Exactly solvable pieces for the spin-3/2 Heisenberg model on the triangle-decorated body-centred cubic lattice, J = (1, 1)

Spins 3/2 sit on the infinite body-centred cubic lattice with an extra site joined to both ends of every bond. Its 3D cell has five sites (A, B1 to B4), and A(1,0,0) is A shifted by (1,0,0) cells. Each cell's twelve bonds form two symmetry classes:
class 1, J₁ = 1: A–A(1,0,0), A–A(0,1,0), A–A(0,0,1), A–A(1,1,1) (original bonds, making a connected net)
class 2, J₂ = 1: A–B1, A–B1(0,0,−1), A–B2, A–B2(1,0,0), A–B3, A–B3(−1,−1,−1), A–B4, A–B4(0,1,0) (making a connected net)
H = Σ J Sᵢ·Sⱼ counts each bond once, with ħ = 1. Bound the ground-state energy per site, e.

Decimal bounds are rounded outwards (lower ones down, upper ones up). Gaps and percentages come from the printed numbers.

Let cₖ be the mean of ⟨S·S⟩ over class k. The classes have 4/5 and 8/5 bonds per site, so e = (4/5)c₁ + (8/5)c₂. An operator inequality on a small piece, averaged over its symmetry copies, constrains c₁ and c₂ in any state. Minimizing e under such constraints gives a lower bound. A piece's sites are numbered as listed, and a sum of spins shares its letter with its quantum number.

Single bonds allow −15/4 ≤ c₁, c₂ ≤ 9/4, so e ≥ −9, with the optimum c = (−15/4, −15/4).

Stars.
(a) On the eight-arm star {A, B1, B2, B3, B4, B1(0,0,−1), B2(1,0,0), B4(0,1,0), B3(−1,−1,−1)}, K = S₂+…+S₉ and T = S₁+K give S₁·K = (1/2)T(T+1) − (1/2)K(K+1) − 15/8, with minimum −39/2 at (K, T) = (12, 21/2) (next −18 at (11, 19/2), then −33/2 at (10, 17/2)). Its eight bonds of class 2 give 8c₂ ≥ −39/2, which the last optimum's −30 violates.
(b) On the 16-arm star {A, B1, B2, B3, B4, A(1,0,0), A(−1,0,0), A(0,1,0), A(0,−1,0), A(0,0,1), A(0,0,−1), B1(0,0,−1), B2(1,0,0), B4(0,1,0), A(1,1,1), A(−1,−1,−1), B3(−1,−1,−1)}, K = S₂+…+S₁₇ and T = S₁+K give S₁·K = (1/2)T(T+1) − (1/2)K(K+1) − 15/8, with minimum −75/2 at (K, T) = (24, 45/2) (next −36 at (23, 43/2), then −69/2 at (22, 41/2)). Its eight class-1 and eight class-2 bonds give 8c₁ + 8c₂ ≥ −75/2, which the last optimum's −60 violates.
By (a) and (b), e = (1/10)(8c₂) + (1/10)(8c₁ + 8c₂) ≥ −39/20 − 15/4 = −57/10, now at c = (−9/4, −39/16).

Simplices.
(c) On the triangle {A, B1, A(0,0,1)}, T = S₁+S₂+S₃ gives S₁·S₂ + S₁·S₃ + S₂·S₃ = (1/2)T(T+1) − 45/8, with minimum −21/4 at T = 1/2 (next −15/4 at 3/2, then −5/4 at 5/2). Its bonds 1–3 (class 1) and 1–2, 2–3 (class 2) give c₁ + 2c₂ ≥ −21/4, which the last optimum's −57/8 violates.
By (c), e = (4/5)(c₁ + 2c₂) ≥ −21/5, now at c = (−39/16, −45/32).

Complete multipartite pieces.
(d) On the complete bipartite graph of 2 + 4 sites {A, A(1,1,0), A(1,0,0), A(0,1,0), A(0,0,−1), A(1,1,1)}, K = S₁+S₂, L = S₃+S₄+S₅+S₆ and T = K+L give K·L = (1/2)T(T+1) − (1/2)L(L+1) − (1/2)K(K+1), with minimum −21 at (K, L, T) = (3, 6, 3) (next −18 at (3, 5, 2)). Its eight bonds of class 1 give 8c₁ ≥ −21, which the last optimum's −39/2 satisfies.
They gain nothing, as c = (−39/16, −45/32) still satisfies the one inequality kept for these pieces.

Pieces with weighted inner bonds gain nothing, as c = (−39/16, −45/32) still satisfies all 10 inequalities kept for these pieces, which aren't listed here.

Trial states give upper bounds.
Point the spins in a plane, with A at 0°, B1 at 120°, B2 at 120°, B3 at 120°, B4 at 240°, and turn them by 120°, 240° and 240° per cell along the three axes. Then c₁ = (9/4)cos 120° and c₂ = (9/4)cos 120°, so e ≤ −27/10 = −2.7.
Put B1, B2, B3 and B4 down and A up in every cell. Then 0 of 4 and 8 of 8 bonds are antiparallel, so c = (9/4, −9/4) and e ≤ −9/5 = −1.8.
On each antiparallel bond, with i up and j down, now apply exp(−2iθ SˣᵢSʸⱼ), and write s = sin θ, u = cos θ. These gates commute, and a partner of spin S shortens a site's mean spin by u^(2S). Summing 2S over a site's partners gives m = 24 (A) and 6 (B1, B2, B3, B4). With g = uᵐ⁻¹, a gated bond's ⟨S·S⟩ is multiplied by gᵢgⱼ + s(gᵢ + gⱼ), and any other's by u^(2S) for each partner that its ends don't share:
  c₁ = (9/4)u⁴²
  c₂ = −(9/4)u²⁸ − (9/4)su⁵ − (9/4)su²³
At s = 0.15, c ≈ (1.39519, −2.21475) and e ≤ −2.4274.

Each row keeps the pieces above it, except in the last column. Gaps run from the exact fractions above to the −27/10 of the coplanar state, relative to its magnitude.
pieces added | inequalities kept for these pieces (the strongest for each left side) | e ≥ | gap | e ≥ from these and single bonds
single bonds | 4 | −9.0000 | 233% | −9.0000
stars | 3 | −5.7000 | 111% | −5.7000
simplices | 1 | −4.2000 | 56% | −4.2000
complete multipartite pieces | 1 | −4.2000 | 56% | −8.1000
pieces with weighted inner bonds | 10 | −4.2000 | 56% | −4.6800
The last column also rests on:
  2c₁ + 3c₂ ≥ −39/4, from weights 2 (1–2, 1–3) and 1 (2–3) on the triangle {A, B1, A(0,0,1)}
  c₁ + 4c₂ ≥ −39/4, from weights 2 (1–2, 1–3) and 1 (2–3) on the triangle {B1, A, A(0,0,1)}
  for complete multipartite pieces, e = (8/5)c₂ + (1/10)(8c₁) ≥ −6 − 21/10 = −81/10
  for pieces with weighted inner bonds, e = (8/25)(2c₁ + 3c₂) + (4/25)(c₁ + 4c₂) ≥ −78/25 − 39/25 = −117/25
Of the inequalities kept in all rows together, nine aren't printed above, as no bound in the table needs them.

So −4.2000 ≤ e ≤ −2.7000. With e ≤ −27/10, single bonds and the lettered inequalities force −2.625 ≤ c₁ ≤ 1.500; −2.438 ≤ c₂ ≤ −0.375.

Varying J₂ alone also uses:
  8c₁ ≥ −39/2, from equal weights on the eight-arm star {A, A(1,0,0), A(−1,0,0), A(0,1,0), A(0,−1,0), A(0,0,1), A(0,0,−1), A(1,1,1), A(−1,−1,−1)}
  c₁ + 4c₂ ≥ −39/4, as above
The bound is then a broken line:
J₂ | optimal c | e ≥
0 to 1 | (−39/16, −45/32) | −39/20 − (9/4)J₂
1 to 2 | (−3/4, −9/4) | −3/5 − (18/5)J₂